Stretching zero-point energy of 3-bromopropionitrile

Consider the 8 bonds of 3-bromopropionitrile (SMILES N#CCCBr), with the dihedral Br–C–C–C near 65°, leaving out all other motion: 1 is C–Br (1.961 Å, a = 1.55 Å⁻¹); 2 is C–C (1.528 Å, a = 1.77 Å⁻¹); 3 is C–C (1.466 Å, a = 1.84 Å⁻¹); 4 is C–N (1.158 Å, a = 2.15 Å⁻¹); 5 is C–H (1.097 Å, a = 1.95 Å⁻¹); 6 is C–H (1.097 Å, a = 1.95 Å⁻¹); 7 is C–H (1.102 Å, a = 1.94 Å⁻¹); 8 is C–H (1.105 Å, a = 1.95 Å⁻¹). With Δrᵢ a bond's extension and aᵢ its Morse parameter, let xᵢ = aᵢΔrᵢ ∈ ℝ, pᵢ = −i∂/∂xᵢ and yᵢ = 1 − exp(−xᵢ). Wilson's kinetic matrix and B3LYP/def2-SVP force constants, rounded and without couplings under 0.4%, give symmetric matrices g and f. In cm⁻¹, H = p·gp + y·fy, with

p·gp = 3.89p₁² + 8.8p₂² + 9.51p₃² + 12.1p₄² + 68.9(p₅² + p₆² + p₈²) + 68.2p₇² − 3(p₁p₂ + p₂p₈) − 2.4(p₁p₅ + p₁p₆) − 3.8p₂p₃ − 3.6p₂p₅ − 3.3(p₂p₆ + p₂p₇) − 11p₃p₄ − 3.2p₃p₇ − 3.1(p₃p₈ + p₇p₈) − 3.5p₅p₆,
y·fy = 28300y₁² + 35400y₂² + 39200y₃² + 109000y₄² + 36000y₅² + 35900y₆² + 35200y₇² + 34100y₈² + 4200(y₁y₂ + y₂y₃) + 670y₁y₅ + 650(y₁y₆ + y₂y₆) − 630y₂y₄ + 830y₂y₅ + 1100y₂y₇ + 1300y₂y₈ + 990y₃y₄ + 1600(y₃y₇ + y₃y₈) + 430y₇y₈.

Bound its lowest eigenvalue E. All claims are about this model, not about experiment.

Bounds, including any figure marked "at least", are rounded outwards (lower ones down, upper ones up); within lower bounds, ε and d·η/2 are rounded up, and the bonds' energies down. The percentages below come from the printed numbers.

Uncoupled, each bond would be a Morse oscillator with energy √(gᵢᵢfᵢᵢ) − gᵢᵢ/4, in all 330.821 + 555.940 + 608.189 + 1145.409 + 1557.704 + 1555.515 + 1532.350 + 1515.580 = 8801.508. Since |2gᵢⱼpᵢpⱼ| ≤ ε(gᵢᵢpᵢ² + gⱼⱼpⱼ²) for ε = |gᵢⱼ|/√(gᵢᵢgⱼⱼ), and likewise for f, paying for the cross terms leaves the shares (0.595, 0.264, 0.155, 0.487, 0.826, 0.832, 0.846, 0.855) of the gᵢᵢ and (0.911, 0.813, 0.891, 0.986, 0.977, 0.979, 0.955, 0.952) of the fᵢᵢ. So E ≥ 243.7 + 257.99 + 226.53 + 794.33 + 1400.58 + 1405.08 + 1378.25 + 1368.16 = 7074.62, and with one quantum in bond 3 the next level is at least 7525.47.

Completing a square with any vector field F(x) gives p·gp ≥ div F − F·g⁻¹F. Take F = N(y − η) for a matrix N with diagonal d, so that div F = Σdᵢ(1 − yᵢ), and put η = f⁻¹d/2. What remains is a quadratic form, and

E ≥ tr N − d·η/2 whenever f − Nᵀg⁻¹N ⪰ 0.

For N = diag(217.2, 319.2, 276.3, 807.6, 1475.7, 1476.9, 1452, 1443.1) that matrix has the pivots 15000, 21500, 27200, 24000, 3330, 2260, 2300, 4.69, and E ≥ 7468 − 62.79. The choice N = √(gf) makes the matrix vanish. Its trace is half the sum of the harmonic frequencies 626.3, 928.2, 1160.9, 2393.7, 3049.8, 3107.8, 3112.1, 3187.4, which before their rounding is at least 8783.15. It has d = (322.57, 543.34, 562.87, 1127.93, 1574.19, 1572.08, 1548.36, 1531.83) and η = (0.00475, 0.00589, 0.00591, 0.00516, 0.0218, 0.0218, 0.0216, 0.0221), whose unrounded values give d·η/2 ≤ 74.86.

From above, take the product of exp(−bᵢ(1 − mᵢ)xᵢ + bᵢyᵢ), with b = (85.29, 63.42, 64.2, 94.91, 22.86, 22.83, 22.72, 22.25) and means ⟨y⟩ = m = (0.0049, 0.00606, 0.00651, 0.00526, 0.0218, 0.0218, 0.0216, 0.0221). Its energy is 4364.20 (kinetic) + 4363.62 (variances) + 75.52 (m·fm). Ritz's method multiplies it by polynomials in y. Each distance below is to the best opposite bound, 8708.29 or 8708.60, relative to the anharmonic correction 74.86.

method | bound | distance | time
N diagonal | ≥ 7405.21 | 1740% | 40 ms
N on bonds that meet (34 entries) | ≥ 8673.4 | 47% | 70 ms
N full (64 entries) | ≥ 8708.29 | 0.41% | 30 ms
degree 0 (1 function) | ≤ 8803.4 | 127% | 60 ms
degree 2 (45 functions) | ≤ 8715.0 | 9.0% | 60 ms
degree 4 (495 functions) | ≤ 8709.03 | 0.99% | 100 ms
degree 6 (3003 functions) | ≤ 8708.60 | 0.41% | 300 ms

Temple's inequality cannot start, since 7525.47 is 1180 below the trial energy. So 8708.29 ≤ E ≤ 8708.60 for 3-bromopropionitrile, and the uncoupled value is too high by at least 92.

Forcing some entries of N to zero, and maximizing its trace again, shows what the 5 kinds of pair with the largest |NᵢⱼNⱼᵢ| are worth; the loss is the fall in the lower bound. Couplings are relative to the geometric mean of the diagonal, and the correlation of the y's is the Ritz state's.

pairs | bonds | in g | in f | correlation | loss
(3,4) | C–C, C–N | −0.513 | 0.008 | −0.268 | 440
(2,3) | C–C, C–C | −0.208 | 0.056 | −0.145 | 81
(1,2) | C–Br, C–C | −0.256 | 0.066 | −0.163 | 85
(2,5) | C–C, C–H | −0.073 | 0.012 | −0.038 | 45
(2,6) | C–C, C–H | −0.067 | 0.009 | −0.034 | 41

For other masses, recalculate the full N, and the Ritz value at degree 6 with b and m adapted to the new g. A deuteron on bond 5 makes g₅₅ = 37.12 and 8295.18 ≤ E ≤ 8295.48. A deuteron on bond 6 makes g₆₆ = 37.12 and 8295.95 ≤ E ≤ 8296.25. A deuteron on bond 7 makes g₇₇ = 36.75 and 8301.75 ≤ E ≤ 8302.06. A deuteron on bond 8 makes g₈₈ = 37.12 and 8306.35 ≤ E ≤ 8306.66. In this model deuterium therefore prefers bond 5 (C–H), by at least 0.47 cm⁻¹.

Gaps and ratios use the printed bounds unless stated. Intermediate decimals and uncertified values are each rounded from full precision. The final lower bound is that of the full N, kept to eight decimals.